A quantum dot of 21 unit cubes in two layers

Layer 1:
· A · · ·
· B C D ·
· E F G ·
H I J K ·

Layer 2:
· · · · ·
· L M N ·
· O P Q R
· S T U ·

Layers are stacked along z, with x to the right and y up the page. Bound the lowest eigenvalue λ of the continuum −∇² in the union of A to U, with ψ = 0 on its surface. Then bound the probabilities of some well-occupied cubes.

Bounds, including those on probabilities, are rounded outwards (lower ones down, upper ones up). Gaps and the probabilities' ranges come from the printed bounds.

Enlarging the dot lowers λ, so the enclosing 5×4×2 box gives λ ≥ π²(1/25 + 1/16 + 1/4) ≥ 3.479. The ball of the same volume 21, with a radius just under 1.7115, lies lower too (Faber–Krahn), so λ ≥ π²/1.7115² ≥ 3.369. Along a wall-to-wall chord of length ℓ, the kinetic energy is at least π²/ℓ² per unit probability. Summed over the axis-parallel chords through a point, 1/ℓ² is 1/16 + 1/16 + 1/4 = 3/8 in I; 1/16 + 1/9 + 1/4 = 61/144 in B, E, J, K, O, P and Q; 1/9 + 1/9 + 1/4 = 17/36 in C, D, F, G, L, M, N, S, T and U; 1/16 + 1 + 1 = 33/16 in A, H and R. So λ ≥ 3π²/8 ≥ 3.701.

A plane section, which costs at least its own lowest level (certified separately), can replace two of the chords. Each cube then pays for its section and for the chord normal to it.

normal | sections and their lower bounds | a cheapest cube | λ ≥
x | ABEILOS 3.49; CFJMPT, DGKNQU 3.56; H, R 19.73 | I: 3.49 + π²/16 | 4.10
y | EFGOPQR, HIJKSTU 3.49; BCDLMN 3.56; A 19.73 | E: 3.49 + π²/16 | 4.10
z | LMNOPQRSTU 2.10; ABCDEFGHIJK 2.14 | L: 2.10 + π²/4 | 4.56

The inscribed 3×3×2 box BCDEFGIJKLMNOPQSTU gives λ ≤ 17π²/36 ≤ 4.661. A better trial state mixes the normalized ground states of four boxes, each extended by zero: u₁ on BCDEFGIJKLMNOPQSTU (3×3×2, level 4.661), u₂ on ABEI (1×4×1, level 20.36), u₃ on HIJK (4×1×1, level 20.36) and u₄ on OPQR (4×1×1, level 20.36). Where they overlap, (∫uᵢuⱼ, ∫∇uᵢ·∇uⱼ) is (0.191, 0.801) for u₁u₂ and u₁u₃; (0.383, 1.61) for u₁u₄; (0.139, 1.55) for u₂u₃. These are rounded to the safe side, and ψ = 100u₁ + u₂ + u₃ + u₄ has ∫ψ² ≥ 10156.278 and ∫|∇ψ|² ≤ 47316.58, so λ ≤ 4.659.

Hersch's method gives each shared face its own number p, and adds p∫ψ² over that face to the energy on one side and −p∫ψ² on the other, which changes nothing in total. Each cube then separates into intervals with these Robin coefficients at their ends (∞ at walls), and λ is at least the lowest cube's level. The table gives each interval's two coefficients and its ground state, with rounded constants and coordinates measured within the cube, and adds up the exact levels, each rounded down.

cube | x ends: ground state | y | z | level ≥
A | (∞, ∞): sin(πx) | (−3.89, ∞): sinh(3.89(1−y)) | (∞, ∞): sin(πz) | 9.869 − 15.107 + 9.869 = 4.631
B | (∞, −0.48): sin(1.19x) | (−0.59, 3.89): sin(0.686(1−y) + 0.17) | (∞, 0.13): sin(1.65z) | 1.407 + 0.470 + 2.720 = 4.597
C | (0.48, 0.55): cos(0.973x − 0.46) | (−0.58, ∞): sin(1.08(1−y)) | (∞, 0.01): sin(1.58z) | 0.946 + 1.159 + 2.487 = 4.592
D | (−0.55, ∞): sin(1.11(1−x)) | (−0.64, ∞): sin(1.00(1−y)) | (∞, −0.05): sin(1.54z) | 1.234 + 1.005 + 2.366 = 4.605
E | (∞, −0.59): sin(1.06x) | (0.47, 0.59): cos(0.985y − 0.45) | (∞, 0.01): sin(1.58z) | 1.133 + 0.970 + 2.487 = 4.590
F | (0.59, 0.53): cos(1.01x − 0.53) | (0.61, 0.58): cos(1.04y − 0.53) | (∞, 0.01): sin(1.58z) | 1.022 + 1.080 + 2.487 = 4.589
G | (−0.53, ∞): sin(1.13(1−x)) | (0.64, 0.64): cos(1.07y − 0.54) | (∞, −0.15): sin(1.47z) | 1.284 + 1.154 + 2.158 = 4.596
H | (∞, −3.89): sinh(3.89x) | (∞, ∞): sin(πy) | (∞, ∞): sin(πz) | −15.107 + 9.869 + 9.869 = 4.631
I | (3.89, −0.61): sin(0.653x + 0.17) | (∞, −0.47): sin(1.20y) | (∞, 0.14): sin(1.66z) | 0.426 + 1.431 + 2.739 = 4.596
J | (0.61, 0.55): cos(1.03x − 0.54) | (∞, −0.61): sin(1.04y) | (∞, −0.01): sin(1.56z) | 1.055 + 1.082 + 2.447 = 4.584
K | (−0.55, ∞): sin(1.11(1−x)) | (∞, −0.64): sin(1.00y) | (∞, −0.05): sin(1.54z) | 1.234 + 1.005 + 2.366 = 4.605
L | (∞, −0.57): sin(1.09x) | (−0.56, ∞): sin(1.10(1−y)) | (−0.13, ∞): sin(1.48(1−z)) | 1.184 + 1.209 + 2.200 = 4.593
M | (0.57, 0.53): cos(1.00x − 0.52) | (−0.59, ∞): sin(1.06(1−y)) | (−0.01, ∞): sin(1.56(1−z)) | 1.005 + 1.133 + 2.447 = 4.585
N | (−0.53, ∞): sin(1.13(1−x)) | (−0.74, ∞): sin(0.861(1−y)) | (0.05, ∞): sin(1.60(1−z)) | 1.284 + 0.740 + 2.566 = 4.590
O | (∞, −0.59): sin(1.06x) | (0.56, 0.56): cos(1.01y − 0.51) | (−0.01, ∞): sin(1.56(1−z)) | 1.133 + 1.022 + 2.447 = 4.602
P | (0.59, 0.57): cos(1.03x − 0.52) | (0.6, 0.59): cos(1.04y − 0.52) | (−0.01, ∞): sin(1.56(1−z)) | 1.056 + 1.080 + 2.447 = 4.583
Q | (−0.57, 3.89): sin(0.717(1−x) + 0.18) | (0.75, 0.74): cos(1.15y − 0.58) | (0.15, ∞): sin(1.66(1−z)) | 0.513 + 1.322 + 2.758 = 4.593
R | (−3.89, ∞): sinh(3.89(1−x)) | (∞, ∞): sin(πy) | (∞, ∞): sin(πz) | −15.107 + 9.869 + 9.869 = 4.631
S | (∞, −0.56): sin(1.10x) | (∞, −0.56): sin(1.10y) | (−0.14, ∞): sin(1.48(1−z)) | 1.209 + 1.209 + 2.179 = 4.597
T | (0.56, 0.52): cos(0.995x − 0.51) | (∞, −0.6): sin(1.05y) | (0.01, ∞): sin(1.58(1−z)) | 0.989 + 1.108 + 2.487 = 4.584
U | (−0.52, ∞): sin(1.14(1−x)) | (∞, −0.75): sin(0.845y) | (0.05, ∞): sin(1.60(1−z)) | 1.309 + 0.713 + 2.566 = 4.588

Hence λ ≥ 4.583, set by P, which beats the planes' 4.56. Subdividing tightens this. Each row below uses the optimal p on its grid for the lower bound, and Rayleigh–Ritz with piecewise triquadratic functions for the upper one. Graded parts grow as 1:3:5 from both ends.

parts per side | numbers p | functions | lower | upper | gap/upper | time
1 | 36 | 81 | 4.591 | 4.656 | 1.4% | 9 ms
2 equal | 396 | 955 | 4.602 | 4.629 | 0.58% | 60 ms
4 equal | 3600 | 9111 | 4.612 | 4.625 | 0.28% | 1.0 s
4 graded | 3600 | 9111 | 4.6162 | 4.6243 | 0.18% | 1.1 s
6 graded | 12636 | 32531 | 4.6194 | 4.6235 | 0.089% | 15 s

Add a potential ±v where the ground state has probability P. As a trial state it gives λ(±v) ≤ λ ± vP, so with λ ≤ 4.6235, Hersch's lower bounds on λ(+v) and λ(−v) confine P.

place | v | λ(+v) ≥ | λ(−v) ≥ | proved range of P | best trial state
P | 1 | 4.7890 | 4.4238 | 16.5% to 20.0% | 18.3%
F | 1 | 4.7887 | 4.4241 | 16.5% to 20.0% | 18.2%
Q | 1 | 4.6767 | 4.5439 | 5.3% to 8.0% | 6.5%